LiB⁷⁺ at a bond length of 1.5, 5fδ state: a lower bound for an excited state, by cutting at its nodes

An electron moves around two fixed nuclei on the z axis: A, of charge 5, at z = −0.75, and B, of charge 3, at z = 0.75. The boron nucleus is A, not B. The electron's distances are a from A and b from B. In atomic units, without the constant Coulomb energy between A and B,
  H = −∇²/2 + V, with V = −5/a − 3/b.
Use the prolate spheroidal coordinates λ = 2(a + b)/3 and μ = 2(a − b)/3, and let p = λ² − μ², so that λ ≥ 1, −1 ≤ μ ≤ 1 and V = 8μ/(3p) − 32λ/(3p). The eigenfunctions with angular momentum 2 about the axis can be taken to be (x + iy)² times a function of λ times a function of μ. E is the energy of the one with one node in λ and one node in μ, named here by its united-atom limit. Numerically, E ≈ −1.25982 (computed). The task is to prove E ≥ −1.2606 without a basis set.

With the factor (x + iy)² taken out, 1.125p(H + 1.2606) acts as the sum of
  L = −(λ² − 1)∂²/∂λ² − 6λ∂/∂λ + 1.418175λ² − 12λ and
  M = −(1 − μ²)∂²/∂μ² + 6μ∂/∂μ + 3μ − 1.418175μ².
Let F be L's eigenvalue with one node, and G be M's with one node. If −1.2606 is replaced by a higher energy, F + G falls, because p > 0, and it vanishes at E. So the claim is that F + G ≥ 0. Numerically F ≈ −5.5219 and G ≈ 5.5347, so the two lower bounds can afford to lose 0.0128 between them.

To bound an eigenvalue with n nodes, cut the range at any n points. Vanishing there is n conditions, so by the min–max principle the eigenvalue is at least the lowest of the pieces' own lowest eigenvalues, for functions that vanish at the cuts. Nothing is lost if the cuts are at the true nodes. By Barta's inequality, a piece's lowest eigenvalue is at least the infimum of w = Lφ/φ, or Mφ/φ, for any smooth φ that is positive inside it. Take φ to be exp(−S) times a factor that vanishes at the cuts, with separate coefficients in S on each piece. Each round works on one variable, and first tries moving its cuts, if any are free to move. If there are none, or that wins back too little of the loss, it adds a term instead. The terms to try are drawn at random from a short list, with some constants sized from the computed mean of λ on its outermost piece. They are judged by the total over the pieces, since moving the cuts can share out a gain. Optimized values are only computed. The losses come from the printed numbers, as does the final percentage, which is rounded up.

A hydrogen-like 5f orbital with this energy has its radial node at r ≈ 2.52. At that distance from the axis in the midplane, λ = √(1 + 16r²/9), so first cut at λ = 3.5.
On 1 ≤ λ ≤ 3.5, with φ = (3.5 − λ) exp(−αλ),
  w = −α²(λ² − 1) + (6α − 12)λ + 1.418175λ² − 2α(λ² − 1)/(3.5 − λ) + 6λ/(3.5 − λ).
The best choice is α ≈ 0.799, for which inf w ≈ −6.02.
On λ ≥ 3.5, with φ = (λ − 3.5) exp(−αλ),
  w = −α²(λ² − 1) + (6α − 12)λ + 1.418175λ² + 2α(λ² − 1)/(λ − 3.5) − 6λ/(λ − 3.5).
The best choice is α ≈ 1.02, for which inf w ≈ −6.55.

First cut μ at the node of the united atom's spherical harmonic, μ = 0.
On −1 ≤ μ ≤ 0, with φ = −μ exp(−αμ),
  w = 2α(1 − μ²)/μ + 6 − α²(1 − μ²) + (3 − 6α)μ − 1.418175μ².
The best choice is α ≈ 0.000, for which inf w ≈ 1.6.
On 0 ≤ μ ≤ 1, with φ = μ exp(−αμ),
  w = 2α(1 − μ²)/μ + 6 − α²(1 − μ²) + (3 − 6α)μ − 1.418175μ².
The best choice is α ≈ 0.080, for which inf w ≈ 7.1.

Round 1. The bounds lose 1.0 on F and 3.9 on G, so work on G. The lowest piece is −1 ≤ μ ≤ 0. A piece's level rises as it shrinks, so adjust the cut numerically, towards equal bounds. Rounded, the new cut is at μ = −0.12, and inf w on the pieces is 4.59 and 4.75.

Round 2. The bounds lose 1.0 on F and 0.94 on G, so work on F. The lowest piece is λ ≥ 3.5. A piece's level rises as it shrinks, so adjust the cut numerically, towards equal bounds. Rounded, the new cut is at λ = 3.55, and inf w on the pieces is −6.26 and −6.23.

Round 3. The bounds lose 0.74 on F and 0.94 on G, so work on G. An attempt to move the cut gains little. The piece whose bound is furthest below its own computed level is −0.12 ≤ μ ≤ 1, where the best S is about 0.3653μ, for which w is 5.94, 5.92, 5.78, 5.38 and 4.98 at μ = −0.1, 0.2, 0.4, 0.7 and 0.9. Try another term in S:
  term | inf w on each piece
  ln(1 + μ²) | 5.289, 5.517
  μ² | 5.374, 5.640
  1/(2 + μ) | 5.317, 5.592
  1/(2 − μ) | 5.366, 5.596
Keep μ², which has the highest total, so that S = αμ + βμ².

Round 4. The bounds lose 0.74 on F and 0.16 on G, so work on F. An attempt to move the cut gains little. The piece whose bound is furthest below its own computed level is λ ≥ 3.55, where the best S is about 1.016λ, for which w is 8.38, −5.63, −5.42, 12.71 and 111.97 at λ = 3.7, 4.8, 6.9, 12.2 and 22.6. Try another term in S:
  term | inf w on each piece
  λ² | −5.850, −6.228
  ln(λ) | −5.719, −5.320
  1/(5 + λ) | −5.739, −5.376
  ln(5 + λ) | −5.778, −5.724
On the unbounded piece, λ² or λ³ would send w to −∞, so neither is ever used there, and the last entry in such a row is just the old bound.
Keep ln(λ), which has the highest total, so that S = αλ + β ln(λ).

Round 5. The bounds lose 0.20 on F and 0.16 on G, so work on F. The lowest piece is 1 ≤ λ ≤ 3.55. A piece's level rises as it shrinks, so adjust the cut numerically, towards equal bounds. Rounded, the new cut is at λ = 3.52, and inf w on the pieces is −5.590 and −5.589.

Round 6. The bounds lose 0.068 on F and 0.16 on G, so work on G. The lowest piece is −1 ≤ μ ≤ −0.12. A piece's level rises as it shrinks, so adjust the cut numerically, towards equal bounds. Rounded, the new cut is at μ = −0.13, and inf w on the pieces is 5.5308 and 5.5307.

Round 7. The bounds lose 0.068 on F and 0.0040 on G, so work on F. An attempt to move the cut gains little. The piece whose bound is furthest below its own computed level is 1 ≤ λ ≤ 3.52, where the best S is about 1.0901λ − 0.655 ln(λ), for which w is −5.516, −5.482, −5.588, −5.474 and −3.934 at λ = 1.1, 1.7, 2.3, 2.8 and 3.3. Try another term in S:
  term | inf w on each piece
  1/(5 + λ) | −5.519, −5.549
  ln(5 + λ) | −5.525, −5.566
  λ³ | −5.544, −5.589
  λ² | −5.534, −5.589
  ln(1 + λ) | −5.512, −5.553
Keep ln(1 + λ), which has the highest total, so that S = αλ + β ln(λ) + γ ln(1 + λ).

Round 8. The bounds lose 0.031 on F and 0.0040 on G, so work on F. The lowest piece is λ ≥ 3.52. A piece's level rises as it shrinks, so adjust the cut numerically, towards equal bounds. Rounded, the new cut is at λ = 3.5232, and inf w on the pieces is −5.5265 and −5.5265.

The bounds are now about −5.5265 and 5.5307, whose sum is safely positive. So it is enough to prove F ≥ −5.529 and G ≥ 5.529. On each piece, try subsets of the terms, and keep the fewest that leave room for rounding. Round their coefficients one at a time, optimizing the rest again. With these rounded coefficients, each piece's inequality is one for a polynomial on an interval, and is proved by Bernstein subdivision:
  1 ≤ λ ≤ 3.5232: φ = (3.5232 − λ) exp(−S) with S = 1.208λ − 0.347 ln(λ) − 0.83 ln(1 + λ) gives w ≥ −5.529
  λ ≥ 3.5232: φ = (λ − 3.5232) exp(−S) with S = 1.1907λ − 0.527 ln(λ) − 0.52 ln(1 + λ) gives w ≥ −5.529
  −1 ≤ μ ≤ −0.13: φ = (−0.13 − μ) exp(−S) with S = 0.379μ − 0.067μ² gives w ≥ 5.529
  −0.13 ≤ μ ≤ 1: φ = (0.13 + μ) exp(−S) with S = 0.383μ − 0.078μ² gives w ≥ 5.529
Hence F + G ≥ 0, and E ≥ −1.2606, which is within 0.062% of the computed E.